Blume–Emery–Griffiths model on the triangular bilayer, with J₁, J₁′, J₂, K₁ and D

The infinite triangular bilayer consists of the integer points (x, y, z) with z = 0 or 1, with metric R² = x² + xy + y² + z². Each site has a spin S = 0 or ±1, and H = Σ J SᵢSⱼ + Σ K Sᵢ²Sⱼ² + Σ D Sᵢ², counting each pair once, with couplings labelled by symmetry class.

class | R² | example | pairs per site
1 | 1 | (0,0,0) to (1,0,0), Δz = 0 | 3
1′ | 1 | (0,0,0) to (0,0,1), Δz = ±1 | 1/2
2 | 2 | (0,0,0) to (1,0,1) | 3

Bound the ground-state energy per site, E₀, for (J₁, J₁′, J₂, K₁, D) = (4, 1, −1, 1, 1), (3, 2, 1, −1, 6), (4, 3, 1, 4, 1) and (5, −1, −4, −5, 7).

With spatial averages Q = ⟨S²⟩, C = ⟨SᵢSⱼ⟩ and X = ⟨Sᵢ²Sⱼ²⟩, the energy per site is E = 3J₁C₁ + (1/2)J₁′C₁′ + 3J₂C₂ + 3K₁X₁ + DQ. An inequality that holds in every state of a small cluster can be averaged over all the cluster's symmetry images. That makes it a linear constraint on these moments in any configuration, periodic or not. Below, a, b, c, … are the values on a cluster's sites, in order, and brackets give the classes of their pairs. Each step adds a constraint that the last optimum violates, and minimizes E again. The steps were picked from a wider search, with the final certificate known.

For (4, 1, −1, 1, 1), E = Q + 12C₁ + (1/2)C₁′ − 3C₂ + 3X₁. Term by term, E ≥ −31/2 at the moments (Q, C₁, C₁′, C₂, X₁) = (0, −1, −1, 1, 0).
On the pair a (0,0,0), b (1,0,1) [in class 2], the integer N = a−b has ⟨N⟩ = 0 and ⟨N²⟩ = 2Q − 2C₂, so N(N−1) ≥ 0 gives L₁ = Q − C₂ ≥ 0. It was −1 at the last optimum; now linear programming gives E ≥ −29/2 at (1, −1, −1, 1, 0).
On (0,0,0), (1,0,0) [in class 1], ab + a²b² ≥ 0 in all 3² states, so L₂ = C₁ + X₁ ≥ 0. It was −1; now E ≥ −23/2 at (1, −1, −1, 1, 1).
On the triangle a (0,0,0), b (0,1,0), c (1,0,1) [ab in class 1; ac, bc in 2], (a+b−2c)(a+b−2c−1) ≥ 0 gives L₃ = 3Q + C₁ − 4C₂ ≥ 0. It was −2; now E ≥ −10 at (1, −1, −1, 1/2, 1).
On (0,0,0), (1,0,0), (0,1,0) [all pairs in class 1], 2a² + 2b² + 2c² + 3ab + 3ac + 3bc − a²b² − a²c² − b²c² ≥ 0 in all 3³ states, so L₄ = 2Q + 3C₁ − X₁ ≥ 0. It was −2; now E ≥ −47/8 at (1, −1/2, −1, 5/8, 1/2).
On the sites of L₂, −a² − b² + a²b² ≥ −1 in all 3² states, so L₅ = 1 − 2Q + X₁ ≥ 0. It was −1/2; now E ≥ −49/12 at (2/3, −1/3, −1, 5/12, 1/3).
On (0,0,0), (0,0,1) [in class 1′], a² + b² + 2ab ≥ 0 in all 3² states, so L₆ = Q + C₁′ ≥ 0. It was −1/3; now E ≥ −47/12 at (2/3, −1/3, −2/3, 5/12, 1/3).
On the sites of L₃, a² + b² + ab − ac − bc − a²b² ≥ 0 in all 3³ states, so L₇ = 2Q + C₁ − 2C₂ − X₁ ≥ 0. It was −1/6; now E ≥ −11/3 at (2/3, −1/3, −2/3, 1/3, 1/3).
The certificate is E + 11/3 = (13/4)L₂ + (29/12)L₄ + (11/3)L₅ + (1/2)L₆ + (3/2)L₇, in which no term is negative. From above, a search of periodic cells suggests S = −1 at (0,0,0), (0,1,1); S = +1 at (0,1,0), (0,0,1); otherwise S = 0, with periods (1,1,0), (−1,2,0) (6-site cell). Per cell SᵢSⱼ sums to −6 over 18, −2 over 3 and 6 over 18 pairs, which matches the optimum, so E₀ = −11/3.
Relative to the ordering energy (a uniformly random configuration’s energy minus this one’s), 2 + 11/3 = 17/3, the gap went 209%, 191%, 138%, 112%, 39%, 7.4%, 4.4%, 0, and dropping one constraint reopens it to 17% (L₂), 85% (L₄), 32% (L₅), 2.9% (L₆) or 4.4% (L₇). For general couplings the multipliers are (12K₁ + 2D − J₁′)/4 on L₂, (12J₁ + J₁′ + 6J₂ − 12K₁ − 2D)/12 on L₄, (3J₁ + J₁′ − 3J₂ − 3K₁ − 2D)/3 on L₅, J₁′/2 on L₆ and −3J₂/2 on L₇. Varying J₁′ alone, the proof holds for 0 ≤ J₁′ ≤ 14. Above 14 the structure is beaten by S = −1 where y + z ≡ 0 mod 2; otherwise S = +1 (4-site cell), with moments (1, −1/3, −1, 1/3, 1).

For (3, 2, 1, −1, 6), E = 6Q + 9C₁ + C₁′ + 3C₂ − 3X₁. With L₁ to L₇, E ≥ −4 at (1, −1/3, −1, −1, 1).
On the sites of L₃, a² + b² + ab + ac + bc − a²b² ≥ 0 in all 3³ states, so L₈ = 2Q + C₁ + 2C₂ − X₁ ≥ 0. It was −4/3; now E ≥ −2 at (1, −1/3, −1, −1/3, 1).
On (0,0,0), (1,0,0), (0,0,1) [ab in 1; ac in 1′; bc in 2], a² + b² + ab + ac + bc − a²b² ≥ 0 in all 3³ states, so L₉ = 2Q + C₁ + C₁′ + C₂ − X₁ ≥ 0. It was −2/3; now E ≥ −4/3 at (2/3, −1/3, −1/3, −1/3, 1/3).
On the square a (0,0,0), b (1,0,0), c (0,0,1), d (1,0,1), add these lines, whose means follow the arrows:
  a² + b² + c² + d² → 4Q
  2(ab + cd) → 4C₁
  2(ac + bd) → 4C₁′
  2(ad + bc) → 4C₂
Over 3⁴ states the least sum is 0, so L₁₀ = Q + C₁ + C₁′ + C₂ ≥ 0. It was −1/3, but (1, −1/3, −1/3, −1/3, 1) still reaches −4/3.
On a (0,0,0), b (1,0,0), c (0,1,0), d (0,0,1), e (1,0,1), add:
  2(c² + d² + e²) + a² + b² → 8Q
  2(ab + ac + bc + de) → 8C₁
  2(ad + be) → 4C₁′
  2(ae + bd + cd + ce) → 8C₂
  −(a²c² + b²c²) − 2d²e² → −4X₁
Over 3⁵ states the least sum is 0, so L₁₁ = 2Q + 2C₁ + C₁′ + 2C₂ − X₁ ≥ 0. It was −2/3; now E ≥ −2/3 at (2/3, −1/3, 1/3, −1/3, 1/3).
The certificate is E + 2/3 = (13/6)L₄ + (2/3)L₅ + (1/2)L₈ + L₁₁. Take S = −1 at (0,0,0), (0,1,0), (0,0,1); otherwise S = +1, with periods (1,1,0), (−1,2,0) (6-site cell). Per cell SᵢSⱼ sums to −6 over 18, 1 over 3 and −6 over 18 pairs, and the moments are (1, −1/3, 1/3, −1/3, 1), so E₀ = −2/3.
Relative to the ordering energy, 8/3 + 2/3 = 10/3, the gap went 100%, 40%, 20%, 20%, 0, and dropping one constraint reopens it to 130% (L₄), 10% (L₅), 10% (L₈) or 20% (L₁₁). The simpler choice of S = −1 where y ≡ 0 mod 2; otherwise S = +1 (4-site cell) has moments (1, −1/3, 1, −1/3, 1), so the certificate's nonzero term is L₁₁ = 2/3, and it lies 2/3 above the lower bound.

For (4, 3, 1, 4, 1), E = Q + 12C₁ + (3/2)C₁′ + 3C₂ + 12X₁. With L₁ to L₁₁, E ≥ −1 at (1/2, 0, 0, −1/2, 0).
On the sites of L₃, 2c² + ab + 2ac + 2bc + a²b² ≥ 0 in all 3³ states, so L₁₂ = 2Q + C₁ + 4C₂ + X₁ ≥ 0. It was −1; now E ≥ −5/8 at (1/2, 0, −1/4, −1/4, 0).
On the sites of L₁₁, add:
  2(d² + e²) → 4Q
  3de + ab + ac + bc → 6C₁
  2(ad + be) → 4C₁′
  2(ae + bd + cd + ce) → 8C₂
  a²b² + a²c² + b²c² − d²e² → 2X₁
Over 3⁵ states the least sum is 0, so L₁₃ = 2Q + 3C₁ + 2C₁′ + 4C₂ + X₁ ≥ 0. It was −1/2; now E ≥ −1/4 at (1/2, 0, −1/2, 0, 0).
On the sites of L₄, −a² − b² − c² + a²b² + a²c² + b²c² ≥ −1 in all 3³ states, so L₁₄ = 1 − 3Q + 3X₁ ≥ 0. It was −1/2; now E ≥ −1/6 at (1/3, 0, −1/3, 0, 0).
The certificate is E + 1/6 = (39/4)L₂ + (3/4)L₁₃ + (1/6)L₁₄ + X₁. Take S = −1 at (0,0,0); S = +1 at (1,0,1); otherwise S = 0, with periods (1,1,0), (−1,2,0) (6-site cell). Per cell SᵢSⱼ sums to 0 over 18, 0 over 3 and −3 over 18 pairs, and the moments are (1/3, 0, 0, −1/6, 0), so E₀ = −1/6.
Relative to the ordering energy, 6 + 1/6 = 37/6, the gap went 14%, 7.4%, 1.4%, 0, and dropping one constraint reopens it to 35% (L₂), 4.1% (L₁₃) or 1.4% (L₁₄). The simpler choice of S = 0 everywhere has moments (0, 0, 0, 0, 0), so the certificate's nonzero term is L₁₄ = 1, and it lies (1/6)·1 = 1/6 above the lower bound.

For (5, −1, −4, −5, 7), E = 7Q + 15C₁ − (1/2)C₁′ − 12C₂ − 15X₁. With L₁ to L₁₄, E ≥ −35/2 at (1, −1/3, 1, 1/3, 1).
On the sites of L₉, a² + b² + ab − ac − bc − a²b² ≥ 0 in all 3³ states, so L₁₅ = 2Q + C₁ − C₁′ − C₂ − X₁ ≥ 0. It was −2/3; now E ≥ −103/6 at (1, −1/3, 1/3, 1/3, 1).
On a (0,0,0), b (1,0,0), c (0,1,0), d (0,0,1), e (1,0,1) [ab, ac, bc, de in 1; ad, be in 1′; ae, bd, cd, ce in 2], N = a+b+2c−2d−2e has ⟨N⟩ = 0 and ⟨N²⟩ = 14Q + 18C₁ − 8C₁′ − 24C₂, so N(N−1) ≥ 0 gives L₁₆ = 7Q + 9C₁ − 4C₁′ − 12C₂ ≥ 0. It was −4/3; now E ≥ −17 at (1, −1/3, 0, 1/3, 1).
On a (0,0,0), b (1,0,0), c (0,1,0), d (0,0,1), e (1,0,1), f (0,1,1) [ab, ac, bc, de, df, ef in 1; ad, be, cf in 1′; ae, af, bd, bf, cd, ce in 2], N = a+b+c−d−e−f has ⟨N⟩ = 0 and ⟨N²⟩ = 6Q + 12C₁ − 6C₁′ − 12C₂, so N(N−1) ≥ 0 gives L₁₇ = Q + 2C₁ − C₁′ − 2C₂ ≥ 0. It was −1/3; now E ≥ −101/6 at (1, −1/3, −1/3, 1/3, 1).
The certificate is E + 101/6 = (17/6)L₄ + (11/2)L₇ + (1/2)L₁₇ + (61/6)(1 − Q) + (20/3)(1 − X₁). Take S = +1 where x − y − z ≡ 0 mod 3; otherwise S = −1 (6-site cell). Per cell SᵢSⱼ sums to −6 over 18, −1 over 3 and 6 over 18 pairs, which matches the optimum, so E₀ = −101/6.
Relative to the ordering energy, −2 + 101/6 = 89/6, the gap went 4.5%, 2.2%, 1.1%, 0, and dropping one constraint reopens it to 9.6% (L₄), 25% (L₇) or 1.1% (L₁₇). As C₁′ = −1/3 + (1/3)L₄ + L₇ − L₁₇ + (5/3)(1 − Q) − (4/3)(1 − X₁), any configuration within ε of E₀ has −1/3 − 2ε ≤ C₁′ ≤ −1/3 + (2/11)ε.

The searches whose results were kept took 0.1 s, with candidate clusters and inequalities already listed.